The one-dimensional soft-Coulomb model of H₄

Four electrons on a continuous line repel by w(r) = 1/√(r² + 2.25), in atomic units. Fixed nuclei of charges 1, 1, 1 and 1 at x = −3.5, −1, 1.5 and 3.5 attract each with v(x) = −1/√((x + 3.5)² + 2.25) − 1/√((x + 1)² + 2.25) − 1/√((x − 1.5)² + 2.25) − 1/√((x − 3.5)² + 2.25). E is the lowest singlet, and E′ the lowest triplet. Nuclear repulsion is not included.

Bounds, including those on v, orbital energies and Onsager's cost, are rounded outwards (lower ones down, upper ones up). Gaps and the percentage recovered come from the printed numbers.

Cutting the line at ±18 with Neumann conditions can only lower E, and v ≥ −0.228 outside. With one, two, three or four electrons out there, their repulsion dropped and the rest bounded as below, the energy is at least −3.274 − 0.228 = −3.502, −2.585 − 2 × 0.228 = −3.041, −1.493 − 3 × 0.228 = −2.177 or −4 × 0.228 = −0.912. So a lower bound for |x| < 18 holds on the whole line, up to −3.502.

At the nuclei, v(−3.5) = −2/3 − 1/√8.5 − 1/√27.25 − 1/√51.25 = −1.341, v(−1) = −1/√8.5 − 2/3 − 1/√8.5 − 1/√22.5 = −1.563, v(1.5) = −1/√27.25 − 1/√8.5 − 2/3 − 1/√6.25 = −1.601 and v(3.5) = −1/√51.25 − 1/√22.5 − 1/√6.25 − 2/3 = −1.417. Inside the cuts, orbitals 1 to 6 have energies of at least −1.493, −1.300, −1.078, −0.861, −0.657, −0.516. Dropping w gives E ≥ −2 × 1.493 − 2 × 1.300 = −5.586.

Onsager: w is positive definite, so the four electrons with countercharges 0.9, 0.9, 0.8 and 0.9 at −3.5, −1, 1.5 and 3.5 have energy ≥ 0, self-terms included. In place of their repulsion, v becomes −0.1/√((x + 3.5)² + 2.25) − 0.1/√((x + 1)² + 2.25) − 0.2/√((x − 1.5)² + 2.25) − 0.1/√((x − 3.5)² + 2.25), at a cost of ½(4 + 0.9² + 0.9² + 0.8² + 0.9²)w(0) + 0.72w(2) + 1.53w(2.5) + 0.81w(4.5) + 0.72w(5) + 0.81w(7) ≤ 3.592. The new levels inside the cuts give E ≥ −2 × 0.170 − 2 × 0.092 − 3.592 = −4.116, recovering 76% of w's effect (about 1.94).

A preliminary trial state gives E ≤ −3.64. Bazley's inequality w ≥ P[P(w + c)⁻¹P]⁻¹P − c holds for any projection P and shift c > 0. If P keeps the orbital products with energy under the cutoff −3.64 + 6c, all others stay at or above −3.64, and a finite matrix gives the bound. Projected singly, the pairs in the orbitals (1,1,2,2), even or odd under exchange, would trade means for harmonic means:
pair | number | ⟨w⟩ | 1/⟨1/(w + 0.05)⟩ − 0.05
(1,1) even | 1 | 0.458 | 0.407
(1,2) odd | 3 | 0.378 − 0.091 ≈ 0.287 | 0.260
(1,2) even | 1 | 0.378 + 0.091 ≈ 0.469 | 0.419
(2,2) even | 1 | 0.372 | 0.293
First order is about −5.586 + 0.458 + 3 × 0.287 + 0.469 + 0.372 ≈ −3.426. The cutoff −3.34 keeps 385 singlets and gives −3.645. The best trial state's main configurations in the first eight orbitals have these uncertified weights.
orbitals | energy | in that matrix's lowest state | in the best trial state
(1,1,2,2) | −2 × 1.493 − 2 × 1.300 = −5.586 | 0.5811 | 0.5788
(1,1,2,4) | −2 × 1.493 − 1.300 − 0.861 = −5.147 | 0.1722 | 0.1729
(1,2,2,3) | −1.493 − 2 × 1.300 − 1.078 = −5.171 | 0.1506 | 0.1501
(1,1,3,3) | −2 × 1.493 − 2 × 1.078 = −5.142 | 0.0220 | 0.0222
(1,1,2,3) | −2 × 1.493 − 1.300 − 1.078 = −5.364 | 0.0172 | 0.0172
(1,2,3,4) | −1.493 − 1.300 − 1.078 − 0.861 = −4.732 | 0.0114 | 0.0114
(1,1,2,6) | −2 × 1.493 − 1.300 − 0.516 = −4.802 | 0.0103 | 0.0104
all others | – | 0.0352 | 0.0370

Rayleigh–Ritz with walls at ±18 gives upper bounds, and gaps are relative to w's effect, 1.94.
c | cutoff | Neumann states | lower | upper | gap | time
0.05 | −3.34 | 385 | −3.6444 | −3.6422 | 0.11% | 0.17 s
0.15 | −2.74 | 1079 | −3.64324 | −3.64247 | 0.040% | 0.72 s
So −3.64324 ≤ E ≤ −3.64247. The trial state has ⟨Σw⟩ ≈ 1.73 and largest natural occupations 1.966, 1.910, 0.091, 0.028, with 1.082, 0.936, 0.927 and 1.055 electrons nearest to x = −3.5, −1, 1.5 and 3.5.

The same method encloses the other state.
state | bound without w (inside the cuts) | main orbitals and weight | lower | upper | minus E
lowest triplet | −5.364 | (1,1,2,3), 61% | −3.5402 | −3.5387 | [0.10227, 0.10454]

Moving the four nuclei gives:
spacings | nuclear repulsion | that plus E | E′ − E
1.5, 1.5, 1 | 2.3727 | [−1.8425, −1.8404] | [0.1221, 0.1502]
2, 2, 1.5 | 1.9435 | [−1.9718, −1.9701] | [0.1276, 0.1324]
2.5, 2.5, 2 | 1.628064 | [−2.01518, −2.01440] | [0.10227, 0.10454]
3, 3, 2.5 | 1.3922 | [−2.0155, −2.0137] | [0.0742, 0.0780]
4, 4, 3.5 | 1.0706 | [−1.9688, −1.9674] | [0.0331, 0.0364]
So along this path the total has a local minimum between (2, 2, 1.5) and (4, 4, 3.5).